Seven quantum particles joined as a network of 9 bonds: bounds from springs

Seven distinguishable particles of mass 1 move in the three-dimensional continuum at zero total momentum. They are bonded along 12, 13, 15, 17, 24, 26, 34, 36, 46, and H = Σpᵢ²/2mᵢ + Σ_bonds v(r), with ħ = 1. Bound the ground-state energy E for v = −1/√r and v = r.

Bounds are rounded outwards (lower ones down, upper ones up), and the constants in their formulas in the safe direction; error margins can move even an exact value by one in its last digit. Percentages come from the printed numbers.

If the kinetic energy is at least Σap², with each p conjugate to its bond, then E is at least the sum of the lowest levels e(a) of ap² + v. The naive split divides each particle's 1/2m equally among its bonds. Any springs kr²/2 on the bonds give a split that wastes nothing: if their ground state has ⟨r²⟩ = (3/2)D on a bond, then a = kD²/2 and p = Σₗ⟨rₗ·r⟩pₗ/⟨r²⟩ (optimized Hall–Post). In the tables D, a and e are rounded down in turn, and sums count each bond of a row. For k = 1 the normal modes' z = ω² solve (z − 1)(z − 3)(z − 4)(z³ − 10z² + 27z − 14) = 0, and are 0.677, 1, 3, 3.64, 4, 5.68, so Σω = ΣD ≈ 9.85.
bonds | naive a | D | a
12, 13 | 1/8 + 1/6 = 7/24 | 1.065350 | 0.567485
15, 17 | 1/8 + 1/2 = 5/8 | 1.303285 | 0.849275
24, 26, 34, 36 | 1/6 + 1/6 = 1/3 | 1.027327 | 0.527700
46 | 1/6 + 1/6 = 1/3 | 0.999999 | 0.499999

For v = −1/√r, scaling gives e(a) ≥ −0.438042/a^(1/3). The best springs obey k ∝ 1/D^(5/4), solved by iteration (0.06 s) and rounded.
bond | naive e | e at k = 1 | tuned k | D | a | e
12 (×2) | −0.6606 | −0.52910 | 0.83 | 1.1733 | 0.5713 | −0.52792
15 (×2) | −0.5124 | −0.46256 | 0.46 | 1.8887 | 0.8204 | −0.46793
24 (×4) | −0.6318 | −0.54207 | 0.95 | 1.0584 | 0.5321 | −0.54057
46 | −0.6318 | −0.55190 | 1 | 1.0127 | 0.5127 | −0.54731
Summing over bonds gives E ≥ −5.5050 (naive), −4.70350 (k = 1) and −4.70129 (tuned k). Parabolas α + 0.0389 kr²/2 that touch v lie above it, so envelope theory gives Σα + (3/2)Σω ≤ −6.4494 + 13.0804 × √0.0389, and E ≤ −3.8695. A Gaussian with variances sD has ⟨H⟩ ≤ 3.2701/s − 7.3689/s^(1/4), so E ≤ −4.5644 at s = 2.15. Write it as exp(−ρ²/4s). Any function of this hyperradius ρ sees at most −0.72669∇² − 14.909/√ρ in 18 dimensions, the operator that reproduces those terms, so E ≤ −4.5892.
Thus −4.70129 ≤ E ≤ −4.5892. Relative to the best upper bound, the three splits fall short by 20%, 2.5% and 2.4%, and the envelope misses by 16%. Tuning the springs closes 2% of the gap left at k = 1.

For v = r, scaling gives e(a) ≥ 2.3381 a^(1/3). The best springs obey k ∝ 1/√D, solved by iteration (0.05 s) and rounded.
bond | naive e | e at k = 1 | tuned k | D | a | e
12 (×2) | 1.550 | 1.93574 | 0.96 | 1.089493 | 0.569757 | 1.93832
15 (×2) | 1.999 | 2.21417 | 0.84 | 1.416837 | 0.843119 | 2.20881
24 (×4) | 1.621 | 1.88940 | 0.98 | 1.037707 | 0.527649 | 1.88934
46 | 1.621 | 1.85574 | 1 | 1.005037 | 0.505049 | 1.86197
Summing over bonds gives E ≥ 15.203 (naive), 17.71316 (k = 1) and 17.71359 (tuned k). Parabolas α + 0.763 kr²/2 that touch v lie above it, so envelope theory gives Σα + (3/2)Σω ≤ 6.256 + 14.318 × √0.763, and E ≤ 18.763. A Gaussian with variances sD has ⟨H⟩ ≤ 3.57937/s + 15.2324 √s, so E ≤ 17.765 at s = 0.604. Functions of its hyperradius see at most −0.795416∇² + 3.64050 ρ in 18 dimensions, so E ≤ 17.754.
Thus 17.71359 ≤ E ≤ 17.754. Relative to the best upper bound, the three splits fall short by 14%, 0.23% and 0.23%, and the envelope misses by 5.7%. Tuning the springs closes 1% of the gap left at k = 1.